Seven quantum particles joined as a network of 13 bonds: bounds from springs

Seven distinguishable particles of mass 1, except that number 6 has mass 10, move in the two-dimensional continuum at zero total momentum. They are bonded along 13, 14, 15, 16, 17, 23, 24, 26, 34, 35, 45, 56, 67, and H = Σpᵢ²/2mᵢ + Σ_bonds v(r), with ħ = 1. Bound the ground-state energy E for v = ln r and v = r⁴.

Bounds are rounded outwards (lower ones down, upper ones up), and the constants in their formulas in the safe direction. Percentages come from the printed numbers.

If the kinetic energy is at least Σap², with each p conjugate to its bond, then E is at least the sum of the lowest levels e(a) of ap² + v. The naive split divides each particle's 1/2m equally among its bonds. Any springs kr²/2 on the bonds give a split that wastes nothing: if their ground state has ⟨r²⟩ = D on a bond, then a = kD²/2 and p = Σₗ⟨rₗ·r⟩pₗ/⟨r²⟩ (optimized Hall–Post). In the tables D, a and e are rounded down in turn, and sums count each bond of a row. For k = 1 the normal modes' z = ω² solve (z − 5)(5z⁵ − 87z⁴ + 557z³ − 1606z² + 2042z − 896) = 0, and are 0.928, 1.86, 3.20, 5, 5.31, 6.10, so Σω = ΣD ≈ 11.13.
bonds | naive a | D | a
13, 14 | 1/10 + 1/8 = 9/40 | 0.88528 | 0.39186
15 | 1/10 + 1/8 = 9/40 | 0.86761 | 0.37637
16 | 1/10 + 1/80 = 9/80 | 0.60000 | 0.18000
17 | 1/10 + 1/4 = 7/20 | 1.04721 | 0.54832
23, 24 | 1/6 + 1/8 = 7/24 | 0.97140 | 0.47180
26 | 1/6 + 1/80 = 43/240 | 0.72814 | 0.26509
34 | 1/8 + 1/8 = 1/4 | 0.89442 | 0.39999
35, 45 | 1/8 + 1/8 = 1/4 | 0.90869 | 0.41285
56 | 1/8 + 1/80 = 11/80 | 0.65628 | 0.21535
67 | 1/80 + 1/4 = 21/80 | 0.80274 | 0.32219

For v = ln r, scaling gives e(a) ≥ 0.526508 + (ln a)/2. The best springs obey k ∝ 1/D, solved by iteration (0.07 s) and rounded.
bond | naive e | e at k = 1 | tuned k | D | a | e
13 (×2) | −0.2194 | 0.0580 | 0.61 | 1.1181 | 0.3812 | 0.0442
15 | −0.2194 | 0.0379 | 0.65 | 1.0483 | 0.3571 | 0.0116
16 | −0.5659 | −0.3309 | 1 | 0.6852 | 0.2347 | −0.1983
17 | 0.0015 | 0.2260 | 0.51 | 1.3509 | 0.4653 | 0.1439
23 (×2) | −0.0896 | 0.1509 | 0.54 | 1.2653 | 0.4322 | 0.1070
26 | −0.3333 | −0.1374 | 0.78 | 0.8767 | 0.2997 | −0.0760
34 | −0.1667 | 0.0683 | 0.59 | 1.1684 | 0.4027 | 0.0717
35 (×2) | −0.1667 | 0.0841 | 0.6 | 1.1478 | 0.3952 | 0.0623
56 | −0.4656 | −0.2413 | 0.92 | 0.7473 | 0.2568 | −0.1533
67 | −0.1423 | −0.0398 | 0.68 | 1.0078 | 0.3453 | −0.0052
Summing over bonds gives E ≥ −2.8431 (naive), 0.1688 (k = 1) and 0.2214 (tuned k). Parabolas α + 2.13 kr²/2 that touch v lie above it, so envelope theory gives Σα + Σω ≤ −8.6188 + 8.9100 × √2.13, and E ≤ 4.3850. A Gaussian with variances sD has ⟨H⟩ ≤ 2.2275/s + 6.5 ln s + 1.0939, so E ≤ 0.6330 at s = 0.343. Write it as exp(−ρ²/4s). Any function of this hyperradius ρ sees at most −0.74250∇² + 13 ln ρ − 14.501 in 12 dimensions, the operator that reproduces those terms, so E ≤ 0.5449.
Thus 0.2214 ≤ E ≤ 0.5449. Relative to ⟨T⟩ = 6.5, the three splits fall short by 52%, 5.8% and 5.0%, and the envelope misses by 59%. Tuning the springs closes 14% of the gap left at k = 1.

For v = r⁴, scaling gives e(a) ≥ 2.34482 a^(2/3). The best springs obey k ∝ D, solved by iteration (0.07 s) and rounded.
bond | naive e | e at k = 1 | tuned k | D | a | e
13 (×2) | 0.867 | 1.2556 | 0.87 | 0.95477 | 0.39653 | 1.2655
15 | 0.867 | 1.2223 | 0.86 | 0.95047 | 0.38845 | 1.2483
16 | 0.546 | 0.7475 | 0.62 | 0.68555 | 0.14569 | 0.6492
17 | 1.164 | 1.5708 | 1 | 1.10195 | 0.60714 | 1.6812
23 (×2) | 1.031 | 1.4210 | 0.93 | 1.03084 | 0.49412 | 1.4655
26 | 0.745 | 0.9676 | 0.74 | 0.81302 | 0.24457 | 0.9170
34 | 0.930 | 1.2729 | 0.86 | 0.95238 | 0.39002 | 1.2517
35 (×2) | 0.930 | 1.3000 | 0.89 | 0.97725 | 0.42498 | 1.3254
56 | 0.624 | 0.8424 | 0.68 | 0.74955 | 0.19102 | 0.7777
67 | 0.961 | 1.1020 | 0.79 | 0.87593 | 0.30306 | 1.0579
Summing over bonds gives E ≥ 11.493 (naive), 15.6787 (k = 1) and 15.6958 (tuned k). Parabolas α + 2.69 kr²/2 that touch v lie below it, so envelope theory gives Σα + Σω ≥ −4.218 + 10.284 × √2.69, and E ≥ 12.649. A Gaussian with variances sD has ⟨H⟩ ≤ 2.5713/s + 90.747 s², so E ≤ 15.940 at s = 0.242. Functions of its hyperradius see at most −0.85710∇² + 0.54017 ρ⁴ in 12 dimensions, so E ≤ 15.866.
Thus 15.6958 ≤ E ≤ 15.866. Relative to the best upper bound, the three splits fall short by 28%, 1.2% and 1.1%, and the envelope misses by 20%. Tuning the springs closes 9% of the gap left at k = 1.